A quantum dot of 14 unit cubes in two layers

Layer 1:
A B C ·
D E F ·
G H I ·

Layer 2:
· · J ·
· · K L
· M N ·

Layers are stacked along z, with x to the right and y up the page. Bound the lowest eigenvalue λ of the continuum −∇² in the union of A to N, with ψ = 0 on its surface. Where is the coarse lower bound's slack?

Bounds are rounded outwards (lower ones down, upper ones up). Gaps come from the printed bounds.

Enlarging the dot lowers λ, so the enclosing 4×3×2 box gives λ ≥ π²(1/16 + 1/9 + 1/4) ≥ 4.180. The ball of the same volume 14, with a radius just under 1.4952, lies lower too (Faber–Krahn), so λ ≥ π²/1.4952² ≥ 4.414. Along a wall-to-wall chord of length ℓ, the kinetic energy is at least π²/ℓ² per unit probability. Summed over the axis-parallel chords through a point, 1/ℓ² is 1/9 + 1/9 + 1/4 = 17/36 in C, F, H and I; 1/9 + 1/4 + 1/4 = 11/18 in K and N; 1/9 + 1/9 + 1 = 11/9 in A, B, D, E and G; 1/9 + 1/4 + 1 = 49/36 in J; 1/4 + 1/4 + 1 = 3/2 in M; 1/4 + 1 + 1 = 9/4 in L. So λ ≥ 17π²/36 ≥ 4.660.

A plane section, which costs at least its own lowest level (certified separately), can replace two of the chords. Each cube then pays for its section and for the chord normal to it.

normal | sections and their lower bounds | a cheapest cube | λ ≥
x | CFIJKN 3.56; BEHM 9.35; ADG 10.96; L 19.73 | C: 3.56 + π²/9 | 4.65
y | GHIMN 4.69; DEFKL 8.51; ABCJ 9.35 | G: 4.69 + π²/9 | 5.78
z | ABCDEFGHI 2.19; JKLMN 7.68 | C: 2.19 + π²/4 | 4.65

The inscribed 3×3×1 box ABCDEFGHI gives λ ≤ 11π²/9 ≤ 12.07. A better trial state mixes the normalized ground states of four boxes, each extended by zero: u₁ on ABCDEFGHI (3×3×1, level 12.07), u₂ on CFIJKN (1×3×2, level 13.44), u₃ on HIMN (2×1×2, level 14.81) and u₄ on KL (2×1×1, level 22.21). Where they overlap, (∫uᵢuⱼ, ∫∇uᵢ·∇uⱼ) is (0.214, 1.01) for u₁u₂; (0.174, 0.812) for u₁u₃; (0.214, 1.30) for u₂u₃; (0.258, 1.56) for u₂u₄. These are rounded to the safe side, and ψ = 10u₁ + 7u₂ + 4u₃ + u₄ has ∫ψ² ≥ 225.476 and ∫|∇ψ|² ≤ 2425.73, so λ ≤ 10.76.

Hersch's method gives each shared face its own number p, and adds p∫ψ² over that face to the energy on one side and −p∫ψ² on the other, which changes nothing in total. Each cube then separates into intervals with these Robin coefficients at their ends (∞ at walls), and λ is at least the lowest cube's level. The table gives each interval's two coefficients and its ground state, with rounded constants and coordinates measured within the cube, and adds up the exact levels, each rounded down.

cube | x ends: ground state | y | z | level ≥
A | (∞, −1.4): sinh(1.14x) | (−1, ∞): (1−y) | (∞, ∞): sin(πz) | −1.31 + 9.86 = 8.55
B | (1.4, −1.3): sinh(1.29x + 1.6) | (−0.9, ∞): sin(0.542(1−y)) | (∞, ∞): sin(πz) | −1.67 + 0.29 + 9.86 = 8.48
C | (1.3, ∞): sin(2.12(1−x)) | (−1, ∞): (1−y) | (∞, 1): sin(2.03z) | 4.49 + 4.11 = 8.60
D | (∞, −1.4): sinh(1.14x) | (−0.4, 1): sin(0.408(1−y) + 0.39) | (∞, ∞): sin(πz) | −1.31 + 0.16 + 9.86 = 8.71
E | (1.4, −1.1): sinh(1.07x + 1.0) | (−0.6, 0.9): sinh(0.467(1−y) + 0.58) | (∞, ∞): sin(πz) | −1.14 − 0.22 + 9.86 = 8.50
F | (1.1, ∞): sin(2.06(1−x)) | (0.1, 1): cos(0.929y − 0.11) | (∞, 0.5): sin(1.84z) | 4.24 + 0.86 + 3.37 = 8.47
G | (∞, −2.2): sinh(2.14x) | (∞, 0.4): sin(1.79y) | (∞, ∞): sin(πz) | −4.58 + 3.20 + 9.86 = 8.48
H | (2.2, −0.4): sin(0.753x + 0.33) | (∞, 0.6): sin(1.88y) | (∞, 1.3): sin(2.12z) | 0.56 + 3.53 + 4.49 = 8.58
I | (0.4, ∞): sin(1.79(1−x)) | (∞, −0.1): sin(1.50y) | (∞, 0.3): sin(1.74z) | 3.20 + 2.26 + 3.03 = 8.49
J | (∞, ∞): sin(πx) | (−1.4, ∞): sinh(1.14(1−y)) | (−1, ∞): (1−z) | 9.86 − 1.31 = 8.55
K | (∞, 3.3): sin(2.49x) | (0, 1.4): cos(0.967y) | (−0.5, ∞): sin(1.17(1−z)) | 6.22 + 0.93 + 1.35 = 8.50
L | (−3.3, ∞): sinh(3.29(1−x)) | (∞, ∞): sin(πy) | (∞, ∞): sin(πz) | −10.83 + 9.86 + 9.86 = 8.89
M | (∞, −1.1): sinh(0.553x) | (∞, ∞): sin(πy) | (−1.3, ∞): sinh(0.978(1−z)) | −0.31 + 9.86 − 0.96 = 8.59
N | (1.1, ∞): sin(2.06(1−x)) | (∞, 0): sin(πy/2) | (−0.3, ∞): sin(1.35(1−z)) | 4.24 + 2.46 + 1.82 = 8.52

Hence λ ≥ 8.47, set by F, which beats the planes' 5.78. Subdividing tightens this. Each row below uses the optimal p on its grid for the lower bound, and Rayleigh–Ritz with piecewise triquadratic functions for the upper one. Graded parts grow as 1:3:5 from both ends.

parts per side | numbers p | functions | lower | upper | gap/upper | time
1 | 20 | 41 | 8.53 | 9.95 | 14% | 10 ms
2 equal | 248 | 579 | 8.93 | 9.73 | 8.2% | 50 ms
4 equal | 2336 | 5831 | 9.26 | 9.64 | 3.9% | 0.7 s
4 graded | 2336 | 5831 | 9.35 | 9.62 | 2.8% | 0.7 s
6 graded | 8280 | 21131 | 9.46 | 9.60 | 1.5% | 6.0 s

With undivided cubes, the best p makes all 14 levels equal, and their Lagrange multipliers act as probabilities. On the best trial state the 14 inequalities have a total slack of 9.60 − 8.53 ≈ 1.1. The shares, uncertified, are:

cube | multiplier | trial probability | slack
F | 22.8% | 23.7% | 27.5%
I | 13.2% | 17.1% | 6.6%
H | 12.3% | 13.2% | 14.9%
E | 11.3% | 11.8% | 5.9%
K | 15.2% | 10.8% | 20.7%
N | 10.3% | 9.6% | 12.9%
C | 4.2% | 4.5% | 4.2%
M | 4.3% | 3.4% | 4.2%
B | 1.8% | 2.1% | 0.7%
J | 1.9% | 1.6% | 0.7%
D | 0.7% | 1.0% | 0.1%
G | 0.6% | 0.7% | 0.3%
L | 1.3% | 0.3% | 1.3%
A | 0.1% | 0.2% | <0.1%